Ground-space overlaps and the gap of a 4-state chain with a matrix-product ground state

On an infinite chain with the states |0⟩, |1⟩, |2⟩, |3⟩, Ω has amplitudes ⋯A(s₁)A(s₂)⋯, where
A(0) = [[1,0], [0,0]]
A(1) = [[0,0], [2,2]]
A(2) = [[0,1], [0,2]]
A(3) = [[2,1], [3,0]]
In H = Σhᵢ, each h projects 2 adjacent sites on the kernel of their density matrix in Ω. Bound the bulk gap Δ.

All bounds are rounded outwards (lower ones down, upper ones up). Percentages come from the printed bounds.

The entries of A(s₁)A(s₂) give the 2-site states that occur in Ω:
(1,1): |00⟩ + 2|03⟩ + 2|21⟩ + 3|23⟩ + 2|30⟩ + 2|31⟩ + 7|33⟩
(1,2): |02⟩ + |03⟩ + 2|21⟩ + 2|22⟩ + 2|31⟩ + 4|32⟩ + 2|33⟩
(2,1): 2|10⟩ + 4|11⟩ + 10|13⟩ + 4|21⟩ + 6|23⟩ + 3|30⟩ + 6|33⟩
(2,2): 4|11⟩ + 6|12⟩ + 2|13⟩ + 4|21⟩ + 4|22⟩ + 3|32⟩ + 3|33⟩
They span 4 of 16 dimensions. Products of length 1 span all 2×2 matrices and 2 sites have exactly 4 zero-energy states. So on any longer stretch those differ only by their end indices, and Ω is the infinite chain's only one.

Lower bounds. Let εₘ be the least nonzero level of m consecutive terms with open ends. Terms more than 1 apart commute, so their products are ≥ 0, and ‖h‖ ≤ 1. Squaring the block and adding its translates, as Knabe did, then gives Δ ≥ (mεₘ − 1)/(m − 1). Gosset and Mozgunov's weights j(m + 1 − j) on the terms give (25/21)(ε₄ − 1/5) at m = 4. A semidefinite program also finds a γ for which H² − γH splits into positive m-term pieces and positive distant products, so Δ ≥ γ.
m | largest matrix | εₘ ≥ | Knabe | Gosset–Mozgunov | unknowns in the program | γ | seconds
2 | 63 | 0.4644 | none | none | 57 | 0.3918 | 0.06
3 | 256 | 0.4459 | 0.168 | 0.202 | 1771 | 0.39335 | 4
4 | 1024 | 0.4278 | 0.237 | 0.271 | – | not run | 1

The transfer map E(X) = ΣA(s)XA(s)ᵀ is [[5,2,2,2], [6,0,3,2], [6,3,0,2], [13,4,4,8]] on X₁₁,X₁₂,X₂₁,X₂₂. From (x + 3)(x + 1)(x − 2)(x − 15) = 0 its top eigenvalue is λ = 15, with left eigenvector L = [[34,11], [11,16]] and right R = [[1,1], [1,3]]. The next in modulus is −3, so the correlation length is 0.621.

Inner products of n-site ground states are entries of Eⁿ:
E²: [[75,24,24,34], [74,29,20,34], [74,20,29,34], [217,70,70,106]]
E³: [[1105,358,358,518], [1106,344,371,518], [1106,371,344,518], [3303,1068,1068,1562]]
E⁴: [[16555,5356,5356,7786], [16554,5397,5316,7786], [16554,5316,5397,7786], [49637,16058,16058,23374]]
They fix δ = ‖G_XY G_YZ − G_XYZ‖, where G projects on the zero-energy states of adjacent stretches X, Y, Z. Following Fannes, Nachtergaele and Werner, cover the chain by blocks XY of m terms, s = |X| = |Z| sites apart. Each is at least εₘ(1 − G), and those projectors add up to an operator with gap at least 1 − 2δ. Averaging over the s placements gives Δ ≥ (s/m)εₘ(1 − 2δ):
2+1+2 sites: δ ≤ 0.524, no bound
2+2+2 sites: δ ≤ 0.055, Δ ≥ (2/3)·0.4459·0.89 ≥ 0.264
3+2+3 sites: δ ≤ 0.0548, Δ ≥ (3/4)·0.4278·0.8904 ≥ 0.285
Nachtergaele's martingale method instead sorts an excitation by the leftmost site Z at which it leaves the ground space. If YZ has n sites and m terms, X is infinite and δ√n < 1, then Δ ≥ εₘ(1 − δ√n)²/m:
∞+2+1 sites: δ ≤ 0.0526, δ√3 ≤ 0.092, Δ ≥ 0.4644·0.908²/2 ≥ 0.191
∞+3+1 sites: δ ≤ 0.0173, δ√4 ≤ 0.035, Δ ≥ 0.4459·0.965²/3 ≥ 0.138
∞+4+1 sites: δ ≤ 0.00247, δ√5 ≤ 0.006, Δ ≥ 0.4278·0.994²/4 ≥ 0.105

One site has density matrix [[34,44,56,135], [44,384,344,368], [56,344,426,409], [135,368,409,716]]/1560. A single mode Σₓe^(ikx)(Oₓ − ⟨O⟩)Ω is orthogonal to Ω, so Δ is at most its energy f/S, where f and S are the Fourier sums over all x of ⟨O₀†HOₓ⟩ and of the connected Cₓ = ⟨O₀†Oₓ⟩. Cₓ and S come from unrounded values. The 9 best distinct bounds from the |s⟩⟨t|, with k the best multiple of π/2 or π/3 for each O:
O | ⟨O⟩ | C₀, C₁, C₂ | f | k | S | Δ ≤
|1⟩⟨0| | 11/390 | 0.0210, −0.000796, 0.000458 | 0.0274 + 0.00202 cos k | π | 0.0237 | 1.08
|1⟩⟨1| | 16/65 | 784/4225, 64/12675, 0.000673 | 0.2215 − 0.02756 cos k | 0 | 0.1972 | 0.984
|1⟩⟨3| | 46/195 | 0.403, −223/7605, 0.00694 | 0.489 + 0.0146 cos k | π | 0.480 | 0.989
|2⟩⟨0| | 7/195 | 0.0205, −49/38025, 0.000626 | 0.0275 + 0.000933 cos k | π | 0.0245 | 1.09
|2⟩⟨3| | 0.262 | 0.390, −0.0235, 0.00702 | 0.4855 + 0.03195 cos k | π | 0.4547 | 0.998
|3⟩⟨0| | 9/104 | 0.0143, 0.00546, 0.00117 | 0.0151 + 0.00567 cos k | 0 | 0.0277 | 0.750
|3⟩⟨1| | 46/195 | 0.191, −223/7605, 0.00694 | 0.141 − 0.0133 cos k | π | 0.267 | 0.578
|3⟩⟨2| | 0.262 | 0.204, −0.0235, 0.00702 | 0.1491 − 0.0008104 cos k | π | 0.2688 | 0.558
|3⟩⟨3| | 179/390 | 0.248, 0.0738, 0.00897 | 0.2185 + 0.07496 cos k | 0 | 0.4167 | 0.705
Optimizing a plane wave of one tensor that replaces the A's on 1, 2, 3, 4 sites (12, 48, 192, 768 parameters, 4 s) gives Δ ≤ 0.39361, 0.39357, 0.39357, 0.39357 at k = π.

So 0.39335 ≤ Δ ≤ 0.39357, a width of 0.056% of the upper bound. Overlapping blocks reach 72% of the upper bound, and the martingale method 49%.